A Peierls distortion of the Hubbard model on the two-leg ladder at n = 1

Spin-½ electrons move on an infinite one-dimensional lattice with sites A, B, C and D in each cell. Each cell's bonds, with the far end's cell offset in brackets, are of two types:
  α (legs): A–C, B–D, C–A(1), D–B(1)
  β (rungs): A–B, C–D
Each site has three bonds.

  H = −Σ_bonds t T_ij + Σ_sites (U/2) q_i²,

with T_ij = Σ_σ (c†_iσ c_jσ + h.c.) and q_i = n_i − 1. Here t = 1 and U = 10. There is n = 1 electron per site, and e is the ground-state energy per site. A static distortion multiplies t by 1 + u on A–C and B–D, and by 1 − u on C–A(1) and D–B(1), at an elastic cost Ku² per site, with |u| ≤ 1. For which K does the minimum of Φ = e(u) + Ku² provably lie at u ≠ 0, and where?

Bounds on e, Φ and |u| are rounded outwards (lower ones down, upper ones up), and the limits on K down; a tiny safety margin can shift even round values. Gaps come from the printed numbers.

Lower bounds come from Anderson's argument. In a symmetry-averaged state equivalent terms have equal means, so one cell of H has the same mean as any cluster operator h with the same total coefficient for each type of term. That mean is at least the lowest level of h over all particle numbers. All sites are equivalent. At u ≠ 0 only the symmetries that keep the distortion count, so some types split. The coefficients are optimized on the sites A0 C0 D0 A1, and then on A0 B0 C0 D0 A1 B1 C1 D1, there with T_ij and S_i·S_j allowed on further pairs (S_i the spin at i), in 2 s a point. Sites are named by position, so B1 is site B of cell 1. Upper bounds are from matrix-product states of bond dimension up to 56. The gap between the two is given relative to the energy 0.3522 that the undistorted trial state gains over uncorrelated sites, filled at random so as to minimize just the on-site terms. These have energy 0.

At u = 0, with sites numbered from 1 as listed, the coefficients on four sites round to
  h = −4(T_12 + T_24)/2 − 2 T_23 + 2(q_1² + q_4²)/2 + 17 q_2² + q_3².
With 0, 1, 2, … electrons the lowest levels are about 20.00, 2.28, −0.43, −1.24, −2.000, −1.24, −0.43, 2.28, 20.00. The proved minimum gives e ≥ −2.0001/4 ≥ −0.5001.

At u = 0.5, the coefficients on four sites round to
  h = −3 T_12 − T_24 − 2 T_23 + 3.43 q_1² + 16.56 q_2² + 0.01 q_3².
The levels are about 20.00, 2.51, −2.11, −2.294, −2.295, −2.294, −2.11, 2.51, 20.00. The proved minimum gives e ≥ −2.2955/4 ≥ −0.5739.

The table's other lower bounds, including all those on 8 sites, come from separate certificates that are not shown. Unless stated otherwise, what follows uses the better lower bound in each row.
u | lower bound, 4 sites | lower bound, 8 sites | upper bound | gap
0 | −0.5001 | −0.3743 | −0.3522 | 6.3%
0.1 | −0.5025 | −0.3799 | – | –
0.2 | −0.5098 | −0.3941 | −0.3754 | 5.3%
0.3 | −0.5241 | −0.4165 | −0.4016 | 4.2%
0.4 | −0.5457 | −0.4463 | −0.4349 | 3.2%
0.5 | −0.5739 | −0.4822 | −0.4737 | 2.4%
0.6 | −0.6091 | −0.5233 | −0.5174 | 1.7%
0.8 | −0.6995 | −0.6187 | −0.6169 | 0.51%
1 | −0.8103 | −0.7308 | – | –

The lattice distorts if some trial state has Φ below the lower bound at u = 0:
  u = 0.2: (−0.3743 + 0.3754)/0.2² proves it for K < 0.027
  u = 0.3: (−0.3743 + 0.4016)/0.3² proves it for K < 0.303
  u = 0.4: (−0.3743 + 0.4349)/0.4² proves it for K < 0.378
  u = 0.5: (−0.3743 + 0.4737)/0.5² proves it for K < 0.397
  u = 0.6: (−0.3743 + 0.5174)/0.6² proves it for K < 0.397
  u = 0.8: (−0.3743 + 0.6169)/0.8² proves it for K < 0.379
So u ≠ 0 for every K < 0.397. The bound from four sites would reach K < 0.182. If the trial energy at u = 0 were exact, the limit would be 0.580.

A symmetry reverses u, and e is concave in u since H is linear in it. So between grid points e lies above the chords of the lower bounds. At K = 0.32 the best trial state has Φ ≤ −0.6169 + 0.32 × 0.8² ≤ −0.4121.
range of u | slope of the chord | Φ is at least | verdict
0 to 0.1 | −0.056 | −0.3768 | excluded
0.1 to 0.2 | −0.142 | −0.3813 | excluded
0.2 to 0.3 | −0.224 | −0.3877 | excluded
0.3 to 0.4 | −0.298 | −0.3951 | excluded
0.4 to 0.5 | −0.359 | −0.4022 | excluded
0.5 to 0.6 | −0.411 | −0.4081 | excluded
0.6 to 0.8 | −0.477 | −0.4149 | possible
0.8 to 1 | −0.5605 | −0.4158 | possible
Solving for the crossings, and rounding outwards, leaves 0.65 ≤ |u| ≤ 0.99.

At K = 0.22, u = 0.8 gives Φ ≤ −0.4761, which leaves 0.78 ≤ |u| ≤ 1. At K = 0.6, u = 0 gives Φ ≤ −0.3522, which leaves |u| ≤ 0.39. At K = 2, u = 0 gives Φ ≤ −0.3522, which leaves |u| ≤ 0.13.